Young-diagram inequalities for the SU(3) chain with pendant triangles

For each n ∈ ℤ, the sites aₙ, bₙ and cₙ have three states (colours), P swaps two sites, and

H = Σₙ [4 [P(aₙ, aₙ₊₁) + P(aₙ, bₙ) + P(aₙ, cₙ)] + P(bₙ, cₙ)].

Bound the ground-state energy per cell, e, in exact rationals.

Bounds and percentage ranges are rounded outwards (lower ends down, upper ends up), but values after ≈ are rounded to the nearest. The gap and percentages come from the printed bounds.

Averaged over n, let x = ⟨P(aₙ, aₙ₊₁)⟩, y = ⟨P(aₙ, bₙ) + P(aₙ, cₙ)⟩/2 and z = ⟨P(bₙ, cₙ)⟩, so that e = 4x + 8y + z. A block here is two groups of sites, with one coupling inside each and one between them. The sum P(A) of all swaps in a group equals Σ(column − row) over the boxes of its Young diagram, which has at most three rows and is written by row lengths. The swaps across are P(A; B) = P(A ∪ B) − P(A) − P(B), and α⊗β → γ gives the diagrams of A, B and A ∪ B. A block's lowest level, averaged over its images under the lattice's symmetries, is a linear inequality on the means, and a linear program combines these.

Single bonds give x ≥ −1, y ≥ −1 and z ≥ −1, so e ≥ −4 − 8 − 1 = −13. Such blocks of three gain nothing in x, y and z alone.

Blocks of four sites:
- P(b₁, c₁, a₂; a₁) is least for [21]⊗[1] → [211], at −2 − 0 = −2, so x + 2y ≥ −2 (the last optimum had −3).
Then e = 4(x + 2y) + z ≥ −8 − 1 = −9. An optimal point is x = 0, y = −1, z = −1. Such blocks of five or six gain nothing in x, y and z alone.

All two-group blocks of up to six among seven consecutive sites (ordered a₁, b₁, c₁, a₂, …), with 10 unknowns, stay at −9.

From above, take products of antisymmetrized blocks. A swap is −1 inside one, and between blocks its mean is the chance of equal colours. Periods of 1, 2, 3 and 4 cells were searched.
- Single sites, repeated every two cells: give colour 1 to a₁, b₂, colour 2 to b₁, a₂ and colour 3 to c₁, c₂. Then x = 0, y = 0 and z = 0, so e ≤ 0.
- Pairs, repeated every two cells: antisymmetrize a₁b₁ in colours {1, 2} and a₂b₂ in colours {1, 3}; give colour 2 to c₂ and colour 3 to c₁. Then x = 1/4, y = (−2×1 + 2×0)/4 = −1/2 and z = 0, so e ≤ −3.
- Up to three sites, repeated every cell: antisymmetrize a₁b₁c₁ in a singlet. Then x = 1/3, y = −1 and z = −1, so e ≤ −23/3 ≈ −7.6667.

Numerically, weighted clusters of 9 sites certify e ≥ −8.353 (0.9 s for the best cluster tried), and a matrix-product state of bond dimension 32 certifies e ≤ −8.299 (3 s). The gap between the rational bounds −9 and −23/3 is 1.33, about 11% of the best upper bound's depth below the infinite-temperature energy of 13/3. By the numerical bounds, the rational lower bound's own error is 48 to 53% of that gap.

The matrix-product state has x = 0.01414, y = −0.91956 and z = −1.00000 (uncertified). Its excess over −9 is the sum of each inequality's slack times its multiplier:

inequality | slack | multiplier | product
x + 2y ≥ −2 | 0.17502 | 4 | 0.7001
z ≥ −1 | 0.00000 | 1 | 0.0000

These products, from the rounded means, add up to 0.7001.